The saturation field of the spin-1 Heisenberg two-leg ladder with biquadratic exchange

Each cell n ∈ ℤ has spins aₙ and bₙ of length 1 (ħ = 1), and

H = H₀ − h Sᶻ_total, with H₀ = Σₙ [aₙ·aₙ₊₁ + bₙ·bₙ₊₁ + 0.5 aₙ·bₙ − (aₙ·aₙ₊₁)² − (bₙ·bₙ₊₁)² − 0.5 (aₙ·bₙ)²].

Bracket h_sat, the least h at which the polarized state is a ground state.

Bounds and percentage ranges are rounded outwards (lower ends down, upper ends up), sometimes with a tiny safety margin. Excesses come from the printed numbers.

The polarized state has ⟨H₀⟩ = 2 × 1 + 0.5 × 1 − 2 × 1 − 0.5 × 1 = 0 per cell. A magnon (one spin lowered by a step) of momentum k costs an eigenvalue of h + T, where the Hermitian matrix T has

T_aa = −2.5 + 2 cos k, T_bb = −2.5 + 2 cos k, T_ab = 0.5.

With u = cos k, det(h + T) = (h + 2u − 3)(h + 2u − 2). This is h(h − 1) at k = 0 and (h − 5)(h − 4) at k = π. Over all k, the largest root in h occurs at k = π. Below it a magnon lowers the energy, so h_sat ≥ h₁ = 5, where det(h + T) = 4(u + 1)(u + 1.5).

N magnons that change H₀ by E prove h_sat ≥ −E/N. A site named twice is lowered twice. On Bloch sums of the magnon pairs a₁a₁, a₁a₂, b₁b₁ and b₁b₂ with momentum 0, H₀ changes by [[−9.5, 4, −0.5, 0], [4, −5, 0, 0], [−0.5, 0, −9.5, 4], [0, 0, 4, −5]], with lowest level at most −12.2169, so h_sat ≥ 6.1084, above h₁. Each row below limits the span from the first magnon to the last, in sites ordered a₁, b₁, a₂, …, which cramps the larger N.

N | greatest span | states | momentum | mean span | h_sat ≥ | above h₁?
2 | 48 | 98 | 0 | 0.7 | 6.3570 | yes
3 | 24 | 648 | π | 7.0 | 5.9232 | yes
4 | 12 | 860 | 0 | 6.8 | 6.1965 | yes
5 | 8 | 756 | π | 5.8 | 5.6913 | yes
6 | 6 | 432 | 0 | 5.1 | 5.2452 | yes

The two magnons favour a₁a₁ (34%), b₁b₁ (34%) and a₁a₂ (12%), with the rest spread over other configurations.

From above, H is the sum of the translates of

K = a₁·a₂ + b₁·b₂ + (1/4) (a₁·b₁ + a₂·b₂) − (a₁·a₂)² − (b₁·b₂)² − (1/4) [(a₁·b₁)² + (a₂·b₂)²] − h[(1/2) (aᶻ₁ + aᶻ₂ + bᶻ₁ + bᶻ₂)],

whose polarized state lies below all its states with 1, 2, 3 and 4 magnons beyond h ≈ 5.000, 7.00000, 6.174 and 6.394 respectively (no larger number needs more than the highest of these), so h_sat ≤ 7.00001. Longer runs of sites, and added terms that cancel between translates, give these upper bounds:

best cluster tried of each length | equal shares | best terms added | excess over 6.3570 | time
a₁…b₂ | 7.00001 | 7.00001 | 10% | 0.06 s
a₁…a₃ | 7.641 | 6.843 | 7.6% | 0.2 s
a₁…b₃ | 7.544 | 6.562 | 3.2% | 0.8 s

So 6.3570 ≤ h_sat ≤ 6.562, which exceeds h₁ by 27.1 to 31.3%. The lower bound comes from the row with N = 2 and greatest span 48, and the upper from the row a₁…b₃, by separate certificates that are not printed.

With coupling g on (aₙ·bₙ)², and 2, 3 and 4 magnons kept within spans of only 32, 16 and 10 sites, which can understate or hide their binding:

g | h₁ | reached at | from 2 to 4 magnons | best upper bound on a₁…b₃
−0.25 | 5 | k = π | 6.1329 (N = 2) | 6.3519
−0.75 | 5 | k = π | 6.5989 (N = 2) | 6.7880
−1 | 5 | k = π | 6.8569 (N = 2) | 7.0302
−1.5 | 5 | k = π | 7.4137 (N = 2) | 7.5570
−2 | 5 | k = π | 8.0139 (N = 2) | 8.1312